Ground-state energy of soft matter in 7 dimensions with the dome-shaped repulsion max(0, 1 − (r/1.6)²)²

Identical classical particles lie in 7 dimensions at mean density 1, with the pair energy v(r) = max(0, 1 − (r/1.6)²)². They may coincide. Bound e₀, the infimum of the energy per particle e over all periodic configurations, with any cell and any number of particles in it.

Bounds are rounded outwards (lower ones down, upper ones up) after allowing for numerical error, which can move even a round value. Unless stated otherwise, gaps come from the printed bounds, and shares of the gap are rounded so that they add up.

Poisson summation gives, for any smooth and rapidly falling radial h,
e = [ĥ(0) − h(0)]/2 + ½ Σ n (v − h)(r) + ½ Σ m ĥ(k),
where n is the mean number of partners at distance r, m ≥ 0 is the Bragg intensity at |k| > 0 (1 for each reciprocal vector of a lattice), and transforms use exp(−2πik·x). The first term is Cohn and Kumar's bound if h ≤ v and ĥ ≥ 0. Numerically v̂(0) = 10.25, and v̂ dips to −0.070 at k = 1.05, so h = v isn't allowed. The E₇* crystal has its first Bragg shell at 1.346, and putting that at the dip would take (1.346/1.05)⁷ = 5.7 particles per site.

The best trial crystal from a wider scan, and four of its rivals, with each pair on a site costing v(0) = 1. Both v and e use the unrounded r, and e covers all shells, with the tail bounded.
crystal | per site | first three r (n) on other sites | v(r) | e, at most
E₇ | 3 | 1.575 (378), 2.227 (2268), 2.727 (6216) | 0.000991, 0, 0 | 1.188
D₇⁺ | 3 | 1.548 (192), 1.655 (252), 2.266 (1344) | 0.00414, 0, 0 | 1.398
D₇⁺ | 4 | 1.613 (256), 1.724 (336), 2.361 (1792) | 0, 0, 0 | 1.501
E₇ | 4 | 1.641 (504), 2.32 (3024), 2.842 (8288) | 0, 0, 0 | 1.501
E₇* | 4 | 1.569 (224), 1.811 (504), 2.396 (2304) | 0.00150, 0, 0 | 1.668
Thick alternating slabs of two crystals do better: E₇ with 4 per site (volume 0.81 per particle, e ≤ 1.525) and E₇ with 3 per site (volume 1.05 per particle, e ≤ 1.061). The lever rule gives them 5/24 and 19/24 of the particles, so e₀ ≤ 1.158.

A certificate of degree 3. With x = 0.8πr² and y = πk²/0.8, the transform takes x, x², x³ times e⁻ˣ to 3.5 − y, 15.75 − 9y + y², 86.625 − 74.25y + 16.5y² − y³ times 0.8^(−7/2) e⁻ʸ. So
h = (0.994 + 0.058x + 0.139x² − 0.0269x³) e⁻ˣ has
ĥ = 0.8^(−7/2) (1.0560375 + 0.688325y − 0.30485y² + 0.0269y³) e⁻ʸ.
Interval arithmetic proves h ≤ v and ĥ ≥ 0. It's nearly tight at r = 0 (v = 1.000, h = 0.9940), r = 1.59 (v = 0.0001553, h = 0.0001287) and k = 1.26 (ĥ = 7.2×10⁻⁵). With ĥ(0) = 2.3060 it gives e₀ ≥ 0.65.

Higher degrees, verified in the same way, with the best of five widths. Gaps are relative to the upper bound. The shells (uncertified) are the first with a weight over 0.001 in the relaxed optimum, the cheapest n, m ≥ 0 that obey Poisson's formula to that degree. No configuration need have them.
degree | x/πr² | r (n) | k (m) | lower bound | gap | seconds (for that width)
3 | 0.8 | 0 (1.31), 1.593 (476) | 1.255 (206) | 0.669 | 42% | 0.03
7 | 0.8 | 0 (1.77), 1.591 (433), 2.374 (4781) | 1.189 (156), 1.768 (1645) | 0.910 | 21% | 0.06
15 | 1 | 0 (1.89), 1.59 (420), 2.3 (3126) | 1.174 (145), 1.699 (1071) | 0.975 | 16% | 0.09
27 | 0.8 | 0 (1.9), 1.59 (419), 2.294 (2990) | 1.174 (145), 1.693 (1033) | 0.980 | 15% | 0.1
41 | 1.5 | 0 (1.9), 1.59 (419), 2.294 (2986) | 1.173 (145), 1.693 (1031) | 0.980 | 15% | 0.3
So 0.980 ≤ e₀ ≤ 1.158.

The gap, from unrounded values, shell by shell in the best trial state (within a slab, m is multiplied by its density):
crystal, per site | shell | n or m | share of gap
E₇, 4 | r = 0 | 3 | under 0.1%
E₇, 4 | r = 1.592 | 504 | 0.2%
E₇, 4 | k = 1.088 | 69.1 | 13.5%
E₇, 4 | k = 1.256 | 156 | 7.5%
E₇, 3 | r = 0 | 2 | under 0.1%
E₇, 3 | r = 1.586 | 378 | 2.2%
E₇, 3 | k = 1.092 | 53.3 | 34.5%
E₇, 3 | k = 1.261 | 120 | 23.7%
The density difference between the slabs, which is intensity near k = 0, supplies 9.3%. Farther shells supply 9.1%.

The last h also proves e₀ ≥ 1.48ρ − 0.5 at every density ρ. If no two particles are closer than r₀, h ≤ v is only needed beyond it, and degree 41 gives e ≥ 1.028 for r₀ = 0.2, e ≥ 1.092 for r₀ = 0.3 and e ≥ 1.336 for r₀ = 0.5. So no configuration that keeps all particles 0.5 apart can reach e₀.